Choosing moments to bound the energy of a C₁₁H₁₁ radical with one pentagon in the Hubbard model

The molecule is C₁₁H₁₁, with the SMILES [CH2]C(=C)C1=C(C=C)C=CC1=C. Its 11 carbons, numbered in that order, have one π orbital each, and the 11 bonds are 1–2–3, 4–5–6–7, 8–9–10–11, 2–4, 4–10 and 5–8. The Hamiltonian is H = −t Σ hᵢⱼ + U Σ nᵢ↑nᵢ↓, where hᵢⱼ = Σσ (c†ᵢσ cⱼσ + h.c.) hops along a bond. Here t = 1 and U = 8, so energies are in units of t.

E₀ is the lowest energy of this finite lattice model with 11 π electrons. Which of eight families of constraints raise a lower bound on it most?

Bounds are rounded outwards (lower ones down, upper ones up). Unless stated otherwise, gaps and percentages come from the printed numbers.

The Hückel levels are −2.368, −1.574, −1.414, −0.788, −0.428, 0, 0.220, 0.886, 1.414, 1.841 and 2.210, so 11 free electrons leave an open shell, with one in the orbital at 0, at a total of −13.14. With the interaction, the best determinant found, with Sᶻ = 3/2, gives E₀ ≤ −2.471, and a Lanczos vector of spin 1/2 over 213,444 determinants gives E₀ ≤ −3.429. Their difference, 0.958, serves as the correlation energy.

A ground state chosen with total Sᶻ = ½ makes the matrix ⟨A†B⟩ positive semidefinite for A, B in any list of operators, and has ⟨A†(Σnᵢ − 11)⟩ = ⟨A†(Sᶻ − ½)⟩ = 0, so the least ⟨H⟩ under these conditions is a lower bound. The first list has 1, cᵢσ, nᵢ, nᵢ↑nᵢ↓, cᵢ↑cᵢ↓, the spins Sᵢ and their adjoints. Averaging over the symmetry (1↔3) leaves 625 unknown moments, and the bound is −13.022. No state has the optimal moments found. They make atom 2 empty, single and double with probabilities p₀ = 0.000, p₁ = 1.000 and p₂ = 0.000, for which Cauchy–Schwarz limits √(⟨h₁₂⟩² + ⟨h₂₃⟩² + ⟨h₂₄⟩²) to √(8p₁)(√p₀ + √p₂) = 0.00, yet they have √(1.281² + 1.281² + 0.804²) = 1.98.

At atom 2 the equations of motion are
  [c₂↑, H] = −c₁↑ − c₃↑ − c₄↑ + 8n₂↓c₂↑,
  [n₂↓c₂↑, H] = 8n₂↓c₂↑ − (n₂↓c₁↑ − S⁻₂c₁↓ + c†₁↓c₂↑c₂↓) − (n₂↓c₃↑ − S⁻₂c₃↓ + c†₃↓c₂↑c₂↓) − (n₂↓c₄↑ − S⁻₂c₄↓ + c†₄↓c₂↑c₂↓).
They suggest some of these eight candidates, each taken together with adjoints, spin-rotated images and i ↔ j:
- Hubbard operators: nᵢ↓cᵢ↑ on the 11 atoms
- bond hops: c†ᵢσ cⱼσ′ on the 11 bonds
- bond pairs: cᵢσ cⱼσ′ on the 11 bonds
- spin-dressed electrons: Sᶻᵢcⱼ↑ + S⁻ᵢcⱼ↓ on the 11 bonds
- charge-dressed electrons: nᵢcⱼ↑ on the 11 bonds
- spin-3/2 operators: S⁺ᵢcⱼ↓ on the 11 bonds
- electron triples: cᵢ↑cᵢ↓cⱼ↑ on the 11 bonds
- three-site density matrices: ρ ⪰ 0 on the 15 connected triples

Each round tries every candidate left. The table gives the share of the remaining gap that it closes, and the best is kept. A row ends when its family is kept, and too large means over 3500 moments. We stop after four rounds. Figures for sets whose bounds aren't printed use unrounded values.

candidate | round 1 | round 2 | round 3 | round 4
Hubbard operators | 88%
bond hops | 86% | 4% | 12%
bond pairs | 76% | 0% | 0.3% | 4%
spin-dressed electrons | 0% | 60%
charge-dressed electrons | 79% | 16% | 3% | too large
spin-3/2 operators | 0% | 0.3% | too large | too large
electron triples | 0% | 0% | 0% | 4%
three-site density matrices | 86% | 26% | too large | too large

round | added | moments | largest block | seconds for the kept set | E₀ ≥ | gap/correlation energy
1 | Hubbard operators | 899 | 29 | 0.6 | −4.551 | 117%
2 | spin-dressed electrons | 1927 | 40 | 3.4 | −3.875 | 47%
3 | bond hops | 2947 | 69 | 14 | −3.822 | 41%
4 | electron triples | 3339 | 69 | 17 | −3.807 | 39%

The spin-dressed electrons work together with the Hubbard operators: they raise the bound by under 0.001 in round 1, but by 0.676 in round 2. Once the Hubbard operators are in, the gain from bond hops falls from 8.241 to 0.041. Leaving one family out of the final set multiplies its gap by 2.0 (Hubbard operators), 2.7 (spin-dressed electrons), 1.18 (bond hops) and 1.04 (electron triples).

Here are some uncertified moments of the optima found, beside the symmetry-averaged trial state's. Spin correlations are left out where the energy needn't fix them yet.

moment | round 1 | round 2 | round 4 | trial state
⟨n₂⟩ | 0.999 | 1.000 | 1.000 | 1.000
⟨n₄⟩ | 1.000 | 1.001 | 1.001 | 1.001
⟨n₈⟩ | 1.001 | 1.000 | 1.000 | 1.000
⟨n₁↑n₁↓⟩ | 0.020 | 0.020 | 0.020 | 0.020
⟨n₂↑n₂↓⟩ | 0.058 | 0.052 | 0.052 | 0.049
⟨n₄↑n₄↓⟩ | 0.052 | 0.051 | 0.050 | 0.046
⟨n₅↑n₅↓⟩ | 0.055 | 0.051 | 0.050 | 0.046
⟨n₆↑n₆↓⟩ | 0.042 | 0.041 | 0.039 | 0.038
⟨n₇↑n₇↓⟩ | 0.022 | 0.024 | 0.024 | 0.025
⟨n₈↑n₈↓⟩ | 0.040 | 0.039 | 0.039 | 0.036
⟨h₁₂⟩ | 0.734 | 0.645 | 0.642 | 0.635
⟨h₂₄⟩ | 0.678 | 0.613 | 0.587 | 0.452
⟨h₄₅⟩ | 0.669 | 0.637 | 0.626 | 0.709
⟨h₄,₁₀⟩ | 0.677 | 0.569 | 0.559 | 0.376
⟨h₅₆⟩ | 0.721 | 0.609 | 0.584 | 0.475
⟨h₅₈⟩ | 0.719 | 0.599 | 0.597 | 0.385
⟨h₆₇⟩ | 0.803 | 0.794 | 0.786 | 0.813
⟨S₁·S₂⟩ | – | −0.432 | −0.428 | −0.416
⟨S₂·S₄⟩ | – | −0.372 | −0.330 | −0.213
⟨S₄·S₅⟩ | – | −0.388 | −0.368 | −0.472
⟨S₄·S₁₀⟩ | – | −0.315 | −0.291 | −0.135
⟨S₅·S₆⟩ | – | −0.381 | −0.344 | −0.241
⟨S₅·S₈⟩ | – | −0.357 | −0.348 | −0.147

With the multipliers checked in interval arithmetic, the families kept give −3.807 ≤ E₀ ≤ −3.429.